A sum of squares for spinless fermions on a square pyramid

The c are fermion operators, and n = c†c. There are N particles. Enclose the lowest eigenvalue E₀ of
  H = −2n₁n₂ − 2n₁n₄ + 3n₁n₅ − 2n₂n₃ + 3n₂n₅ − 2n₃n₄ + 3n₃n₅ + 3n₄n₅ − (c†₁c₂ + c†₁c₄ − 2c†₁c₅ + c†₂c₃ − 2c†₂c₅ + c†₃c₄ − 2c†₃c₅ − 2c†₄c₅ + h.c.); N = 3

Bounds are rounded outwards (lower ones down, upper ones up). Unless stated otherwise, percentages come from the rounded numbers as printed.

The aim is to write the energy as a constant plus squares A†A, whose means cannot be negative. H is unchanged by complex conjugation and the site permutations (1 2 3 4) and (1 3). Average the ground state over the group that these generate, and write ≃ between operators that then have equal means. Then H ≃ −8c†₁c₂ + 16c†₁c₅ − 8n₁n₂ + 12n₁n₅. Take
  A₁ = 5c₁ + 4c₂ + 4c₃ + 3c₄ + 11c₅ + 10n₁c₅ − 3n₂c₁ − 2n₂c₃ − n₃c₂
    A₁†A₁ = 25n₁ + 16n₂ + 16n₃ + 9n₄ + 121n₅ − 21n₁n₂ + 320n₁n₅ − 19n₂n₃ + (20c†₁c₂ + 20c†₁c₃ + 15c†₁c₄ + 55c†₁c₅ + 16c†₂c₃ + 12c†₂c₄ + 44c†₂c₅ + 12c†₃c₄ + 44c†₃c₅ + 33c†₄c₅ + 40n₁c†₂c₅ + 40n₁c†₃c₅ + 30n₁c†₄c₅ − 16n₂c†₁c₃ − 9n₂c†₁c₄ − 33n₂c†₁c₅ − 6n₂c†₃c₄ − 22n₂c†₃c₅ − 5n₃c†₁c₂ − 3n₃c†₂c₄ − 11n₃c†₂c₅ − 20n₁n₂c†₃c₅ − 10n₁n₃c†₂c₅ + h.c.) ≃ 66n₁ + 121n₅ + 126c†₁c₂ + 64c†₁c₃ + 352c†₁c₅ − 40n₁n₂ + 320n₁n₅ − 40n₁c†₂c₃ + 8n₁c†₂c₅ + 80n₁c†₃c₅ − 38n₂c†₁c₃ − 40n₁n₂c†₃c₅ − 20n₁n₃c†₂c₅
  A₂ = 4c†₁ + 4c†₂ + 3c†₃ + 5c†₄ − 9c†₅ + 4n₂c†₅ − 5n₃c†₄ + 5n₃c†₅ − 3n₄c†₃
    A₂†A₂ = 147 − 16n₁ − 72n₂ − 99n₃ − 34n₄ − 81n₅ + 40n₂n₃ + 56n₂n₅ + 34n₃n₄ + 65n₃n₅ − 40n₂n₃n₅ − (16c†₁c₂ + 12c†₁c₃ + 20c†₁c₄ − 36c†₁c₅ + 12c†₂c₃ + 20c†₂c₄ − 20c†₂c₅ − 12c†₃c₅ − 45c†₄c₅ + 16n₂c†₁c₅ + 12n₂c†₃c₅ + 20n₂c†₄c₅ − 20n₃c†₁c₄ + 20n₃c†₁c₅ − 20n₃c†₂c₄ + 20n₃c†₂c₅ + 45n₃c†₄c₅ − 12n₄c†₁c₃ − 12n₄c†₂c₃ + 12n₄c†₃c₅ − 20n₂n₃c†₄c₅ − 12n₂n₄c†₃c₅ + h.c.) ≃ 147 − 221n₁ − 81n₅ − 96c†₁c₂ − 64c†₁c₃ + 226c†₁c₅ + 74n₁n₂ + 121n₁n₅ + 64n₁c†₂c₃ − 210n₁c†₂c₅ − 80n₁c†₃c₅ + 64n₂c†₁c₃ − 40n₁n₂n₅ + 40n₁n₂c†₃c₅ + 24n₁n₃c†₂c₅
  A₃ = 12n₃c†₄ + n₄c†₁ + 13n₄c†₃ − 4n₄c†₅
    A₃†A₃ = 144n₃ + 186n₄ − n₁n₄ − 313n₃n₄ − 16n₄n₅ − (156c†₃c₄ + 12n₃c†₁c₄ − 48n₃c†₄c₅ + 13n₄c†₁c₃ − 4n₄c†₁c₅ − 52n₄c†₃c₅ + h.c.) ≃ 330n₁ − 312c†₁c₂ − 314n₁n₂ − 16n₁n₅ − 24n₁c†₂c₃ + 208n₁c†₂c₅ − 26n₂c†₁c₃
  (Σn − 3) ≃ −3 + 4n₁ + n₅, whose mean is 0
Let W = A₁†A₁ + A₂†A₂ + A₃†A₃ − 43(Σn − 3), and compare it with the energy term by term:
operator | coefficient in W | in 36H
c†₁c₂ | 126 − 96 − 312 = −282 | −288
c†₁c₅ | 352 + 226 = 578 | 576
n₁n₂ | −40 + 74 − 314 = −280 | −288
n₁n₅ | 320 + 121 − 16 = 425 | 432
n₁ | 66 − 221 + 330 − 43·4 = 3 | 0
c†₁c₃ | 64 − 64 = 0 | 0
n₁c†₂c₃ | −40 + 64 − 24 = 0 | 0
n₂c†₁c₃ | −38 + 64 − 26 = 0 | 0
n₁c†₂c₅ | 8 − 210 + 208 = 6 | 0
n₁c†₃c₅ | 80 − 80 = 0 | 0
n₅ | 121 − 81 − 43 = −3 | 0
n₁n₃c†₂c₅ | −20 + 24 = 4 | 0
n₁n₂c†₃c₅ | −40 + 40 = 0 | 0
n₁n₂n₅ | −40 | 0
1 | 147 − 43·(−3) = 276 | 0
So 36H ≃ W − 276 − 3n₁ + 3n₅ − 6c†₁c₂ − 2c†₁c₅ − 8n₁n₂ + 7n₁n₅ − 6n₁c†₂c₅ + 40n₁n₂n₅ − 4n₁n₃c†₂c₅. As ⟨W⟩ ≥ 0 and products of n's have means in [0, 1] and the other terms in [−½, ½], E₀ ≥ (−276 − 3 − 3 − 1 − 8 − 3 − 2)/36 = −74/9 ≥ −8.2223.

For an upper bound, take the state (unnormalized; a ket lists its sites' occupations, and its own creation operators stand in the order of those sites):
  3|11100⟩ + 3|11010⟩ − |11001⟩ + 3|10110⟩ + |10011⟩ + 3|01110⟩ − |01101⟩ − |00111⟩ on sites 1, 2, 3, 4 and 5, with ⟨c†₁c₂⟩ = ⟨c†₁c₄⟩ = ⟨c†₂c₃⟩ = ⟨c†₃c₄⟩ = 9/40, ⟨c†₁c₅⟩ = ⟨c†₂c₅⟩ = ⟨c†₃c₅⟩ = ⟨c†₄c₅⟩ = −3/20, ⟨n₁n₂⟩ = ⟨n₁n₄⟩ = ⟨n₂n₃⟩ = ⟨n₃n₄⟩ = 19/40, ⟨n₁n₅⟩ = ⟨n₂n₅⟩ = ⟨n₃n₅⟩ = ⟨n₄n₅⟩ = 1/20
This gives −8·(9/40) + 16·(−3/20) = −21/5 from the hopping and −8·(19/40) + 12·(1/20) = −16/5 from the interaction. So ⟨H⟩ = −37/5 = −7.4.

Hence −8.2223 ≤ E₀ ≤ −7.4, a gap of 20% of the energy that the trial state gains by hopping (4.2). Numerically (uncertified) E₀ ≈ −7.4031, so the lower bound has over 99% of the slack. Of the unrounded lower bound's slack in the ground state, in shares rounded to add up, the squares in turn hold 18%, 14%, 16%, and the leftover terms 52%.